Bounds from concavity in the ionic t–V model on a chain with hexagons and four sites per cell at n = 1/2

Spinless fermions move on an infinite one-dimensional lattice with sites A, B, C and D in each cell. Each cell's bonds, with the far end's cell offset in brackets, are of three types:
  α: A–D, B–C
  β: C–D, A–B(1)
  γ: B–C(1), D–A(1)
Each site has three bonds.

  H = Σ_bonds [−t T_ij + V q_i q_j] + Σ_sites ε q_i,

with T_ij = c†_i c_j + h.c. and q_i = n_i − ½. Here t = 1 and V = 3; ε = −2 on A and C; ε = 2 on B and D. There are n = 1/2 fermions per site, or 2 per cell, and e is the ground-state energy per site. What do energy bounds at other values of V prove about w = ⟨∂H/∂V⟩ per site, in any ground state at V = 3?

Bounds on e and w are rounded outwards (lower ones down, upper ones up), and a tiny safety margin can shift even round values. Gaps come from the printed numbers.

Here w = 0.5⟨q_i q_j on α bonds⟩ + 0.5⟨q_i q_j on β bonds⟩ + 0.5⟨q_i q_j on γ bonds⟩, averaged over equivalent terms. The ground state at V = 3 is a trial state at any other V, so e(V) ≤ e(3) + (V − 3)w. A lower bound at a larger V therefore limits w from below, and one at a smaller V from above.

Lower bounds come from Anderson's argument. In a symmetry-averaged state equivalent terms have equal means, so one cell of H − μ Σ q_i has the same mean as any cluster operator h with the same total coefficient for each type of term. That mean is at least the lowest level of h over all particle numbers. The equivalent sites are A ~ C and B ~ D. The coefficients are optimized on the sites A0 B0 B1 C1 D1 C2, and then on A0 B0 C0 D0 A1 B1 C1 D1 A2 B2 C2 D2 C3, in 5 s a point. Sites are named by position, so B1 is site B of cell 1. Upper bounds are from matrix-product states of bond dimension up to 56. The gap between the two is given relative to the energy that the upper bound gains over uncorrelated sites, filled at random so as to minimize just the on-site terms.

At V = 3, with sites numbered from 1 as listed, the coefficients on six sites, at μ = 0, round to
  h = −2 T_34 − 0.99 T_13 − 1.01 T_45 − 0.98 T_24 − 1.02 T_36 + 6 q_3 q_4 + 3.15 q_1 q_3 + 2.85 q_4 q_5 + 3.15 q_2 q_4 + 2.85 q_3 q_6 + 1.44 q_1 − 6.74 q_4 + 1.3 q_6 − 1.44 q_2 + 6.74 q_3 − 1.3 q_5.
With 0, 1, 2, … fermions the lowest levels are about 4.50, −8.72, −9.086, −9.097, −9.084, −8.72, 4.50. The proved minimum gives e ≥ −9.0972/4 = −2.2743.

At V = 6, the coefficients on six sites, at μ = 0, round to
  h = −2 T_34 − 0.92 T_13 − 1.08 T_45 − 0.92 T_24 − 1.08 T_36 + 12 q_3 q_4 + 7.26 q_1 q_3 + 4.74 q_4 q_5 + 7.26 q_2 q_4 + 4.74 q_3 q_6 + 3.47 q_1 − 9.75 q_4 + 2.28 q_6 − 3.47 q_2 + 9.75 q_3 − 2.28 q_5.
The levels are about 9.00, −13.08, −13.357, −13.376, −13.357, −13.08, 9.00. The proved minimum gives e ≥ −13.3762/4 ≥ −3.3441.

The table's other lower bounds, including all those on 13 sites, come from separate certificates that are not shown. Unless stated otherwise, what follows uses the better lower bound in each row.
V | lower bound, 6 sites | lower bound, 13 sites | upper bound | uncorrelated sites | gap
0 | −1.3229 | −1.3097 | – | – | –
0.75 | −1.5366 | −1.5272 | – | – | –
1.5 | −1.7706 | −1.7640 | −1.7621 | −1.5625 | 0.95%
2.25 | −2.0180 | −2.0134 | – | – | –
3 | −2.2743 | −2.2710 | −2.2700 | −2.1250 | 0.69%
4.5 | −2.8031 | −2.8013 | – | – | –
6 | −3.3441 | −3.3430 | −3.3426 | −3.2500 | 0.43%
9 | −4.4434 | −4.4430 | – | – | –
12 | −5.5538 | −5.5535 | – | – | –

The chords from V = 3 are:
  to 0: w ≤ (−2.2700 + 1.3097)/3 ≤ −0.320
  to 0.75: w ≤ (−2.2700 + 1.5272)/2.25 ≤ −0.330
  to 1.5: w ≤ (−2.2700 + 1.7640)/1.5 ≤ −0.337
  to 2.25: w ≤ (−2.2700 + 2.0134)/0.75 ≤ −0.342
  to 4.5: w ≥ (−2.8013 + 2.2700)/1.5 ≥ −0.355
  to 6: w ≥ (−3.3430 + 2.2700)/3 ≥ −0.358
  to 9: w ≥ (−4.4430 + 2.2700)/6 ≥ −0.363
  to 12: w ≥ (−5.5535 + 2.2700)/9 ≥ −0.365
So −0.355 ≤ w ≤ −0.342, from V = 4.5 and 2.25. The trial state has −0.348 (uncertified). With six sites the range is −0.356 to −0.336.

At V = 1.5 the best chords go to 2.25 and 0.75: w ≥ (−2.0134 + 1.7621)/0.75 ≥ −0.336 and w ≤ (−1.7621 + 1.5272)/0.75 ≤ −0.313, against −0.326 in the trial state.
At V = 6 the best chords go to 9 and 4.5: w ≥ (−4.4430 + 3.3426)/3 ≥ −0.367 and w ≤ (−3.3426 + 2.8013)/1.5 ≤ −0.360, against −0.364 in the trial state.
Thus w falls by at least 0.024 from V = 1.5 to 6. Concavity also fills in the table: e(3.75) is at least the average of −2.2710 and −2.8013, so at least −2.5362, and at most −2.2700 + 0.75 × (−0.342) ≤ −2.5265.